22 free fermions in a floor plan of eight rectangles

· A · · ·
· B C · ·
D E F G H

The lettered columns are 2, 2, 2, 2 and 2 wide, and the rows, from the top, 1, 2 and 1 high. Spinless fermions fill the lowest 22 levels λₙ of the continuum −∇² in their union, which has hard walls. Bound each level and the total energy. How sharp is Yang's inequality?

Bounds are rounded outwards (lower ones down, upper ones up). Gaps and percentages come from the printed bounds.

With area 20, the Li–Yau bound on the sum is 2π×22²/20 ≥ 152.0. Cutting the region into rectangles, and freeing each side that isn't entirely wall, lowers every level. A rectangle's levels are π² times the sum of (half-waves/length)² along x and y:

piece | size | hard on | levels/π²
AB | 2×3 | left, top | (1/4)² + (1/6)² = 13/144; (1/4)² + (1/2)² = 5/16; (3/4)² + (1/6)² = 85/144; (1/4)² + (5/6)² = 109/144; (3/4)² + (1/2)² = 13/16; (3/4)² + (5/6)² = 181/144; (1/4)² + (7/6)² = 205/144; (5/4)² + (1/6)² = 229/144; too high: (5/4)² + (1/2)² = 29/16
C | 2×2 | right, top | (1/4)² + (1/4)² = 1/8; (1/4)² + (3/4)² = 5/8; (3/4)² + (1/4)² = 5/8; (3/4)² + (3/4)² = 9/8; too high: (1/4)² + (5/4)² = 13/8
D | 2×1 | left, bottom, top | (1/4)² + 1 = 17/16; (3/4)² + 1 = 25/16; too high: (5/4)² + 1 = 41/16
EF | 4×1 | bottom | 0 + (1/2)² = 1/4; (1/4)² + (1/2)² = 5/16; (1/2)² + (1/2)² = 1/2; (3/4)² + (1/2)² = 13/16; 1 + (1/2)² = 5/4; too high: (5/4)² + (1/2)² = 29/16
GH | 4×1 | right, bottom, top | (1/8)² + 1 = 65/64; (3/8)² + 1 = 73/64; (5/8)² + 1 = 89/64; too high: (7/8)² + 1 = 113/64

Hard partitions raise every level:

piece | size | levels/π²
A, D | 2×1 | (1/2)² + 1 = 5/4; 1 + 1 = 2; too high: (3/2)² + 1 = 13/4
BCEF | 4×3 | (1/4)² + (1/3)² = 25/144; (1/2)² + (1/3)² = 13/36; (1/4)² + (2/3)² = 73/144; (3/4)² + (1/3)² = 97/144; (1/2)² + (2/3)² = 25/36; (3/4)² + (2/3)² = 145/144; (1/4)² + 1 = 17/16; 1 + (1/3)² = 10/9; (1/2)² + 1 = 5/4; 1 + (2/3)² = 13/9; (3/4)² + 1 = 25/16; (5/4)² + (1/3)² = 241/144; (1/4)² + (4/3)² = 265/144; 1 + 1 = 2; too high: (5/4)² + (2/3)² = 289/144
GH | 4×1 | (1/4)² + 1 = 17/16; (1/2)² + 1 = 5/4; (3/4)² + 1 = 25/16; 1 + 1 = 2; too high: (5/4)² + 1 = 41/16

Crouzeix–Raviart levels μₙ on triangles of diameter at most h give 1/λₙ ≤ 1/μₙ + (0.1893h)² (Liu). This proves λ₂₅ ≥ 21.1, which lets the Lehmann–Goerisch method turn 24 piecewise polynomial Ritz functions into lower bounds. Level by level, there are four lower bounds and two upper ones:

n | ≥ cut | ≥ enclosing 10×4 box | ≥ Liu | ≥ Lehmann | ≤ Ritz | ≤ partitioned
1 | 0.89 | 0.71 | 1.55 | 1.5652 | 1.5653 | 1.72
2 | 1.23 | 1.01 | 3.19 | 3.2078 | 3.2079 | 3.57
3 | 2.46 | 1.50 | 4.12 | 4.1545 | 4.1546 | 5.01
4 | 3.08 | 2.19 | 5.60 | 5.6450 | 5.6451 | 6.65
5 | 3.08 | 2.56 | 6.34 | 6.4005 | 6.4006 | 6.86
6 | 4.93 | 2.86 | 7.37 | 7.4449 | 7.4450 | 9.94
7 | 5.82 | 3.08 | 8.68 | 8.8057 | 8.8058 | 10.49
8 | 6.16 | 3.35 | 9.77 | 9.9072 | 9.9074 | 10.49
9 | 6.16 | 4.04 | 10.29 | 10.4144 | 10.4145 | 10.97
10 | 7.47 | 4.16 | 10.51 | 10.6335 | 10.6337 | 12.34
11 | 8.01 | 4.93 | 11.21 | 11.3555 | 11.3557 | 12.34
12 | 8.01 | 5.45 | 11.38 | 11.5249 | 11.5250 | 12.34
13 | 10.02 | 5.65 | 12.18 | 12.3369 | 12.3371 | 12.34
14 | 10.48 | 5.94 | 12.31 | 12.4775 | 12.4777 | 14.26
15 | 11.10 | 6.02 | 13.58 | 13.7977 | 13.7980 | 15.43
16 | 11.25 | 6.43 | 13.89 | 14.0968 | 14.0972 | 15.43
17 | 12.33 | 6.93 | 15.45 | 15.6914 | 15.6925 | 16.52
18 | 12.40 | 7.13 | 15.54 | 15.7958 | 15.7967 | 18.17
19 | 13.72 | 7.30 | 16.53 | 16.8024 | 16.8037 | 19.74
20 | 14.05 | 8.01 | 16.92 | 17.2234 | 17.2247 | 19.74
21 | 15.42 | 8.61 | 17.55 | 17.8491 | 17.8520 | 19.74
22 | 15.69 | 8.78 | 18.81 | 19.1744 | 19.1777 | 19.74

Below, bracketing sums the cut and partitioned columns, and the finer Liu row and the last row sum theirs. The other rows are separate runs. Rows with a polynomial degree use Lehmann–Goerisch and Ritz, on meshes that are plain or graded towards the re-entrant corners. Liu's totals are compared with the last upper bound.

method | size | total ≥ | total ≤ | gap/upper | time
bracketing | 5 and 4 pieces | 183 | 274 | 33% | –
Liu, h = 0.56 | 380 edges | 201.8 | – | 18% | 0.1 s
Liu, h = 0.14 | 6416 edges | 242.7 | – | 1.5% | 1.5 s
degree 2 | 109 functions | no bound, as Ritz value 24 is 24.85 | 267.9 | – | 10 ms
degree 3 | 265 functions | 237 | 248 | 4.4% | 50 ms
degree 3, graded | 571 functions | 240.8 | 247.5 | 2.7% | 80 ms
degree 5, graded | 2521 functions | 246.304 | 246.318 | 0.0057% | 0.3 s

In the plane, Yang's second inequality limits each level to three times the mean of those before it. For n = 2 to 22, the Ritz values make that at most 4.70, 7.16, 8.93, 11.0, 12.6, 14.3, 16.0, 17.7, 19.2, 20.5, 21.7, 22.8, 23.9, 24.9, 26.0, 27.0, 28.2, 29.3, 30.4, 31.4, 32.5. It comes closest at n = 2, where Lehmann's bound is 68% of the limit.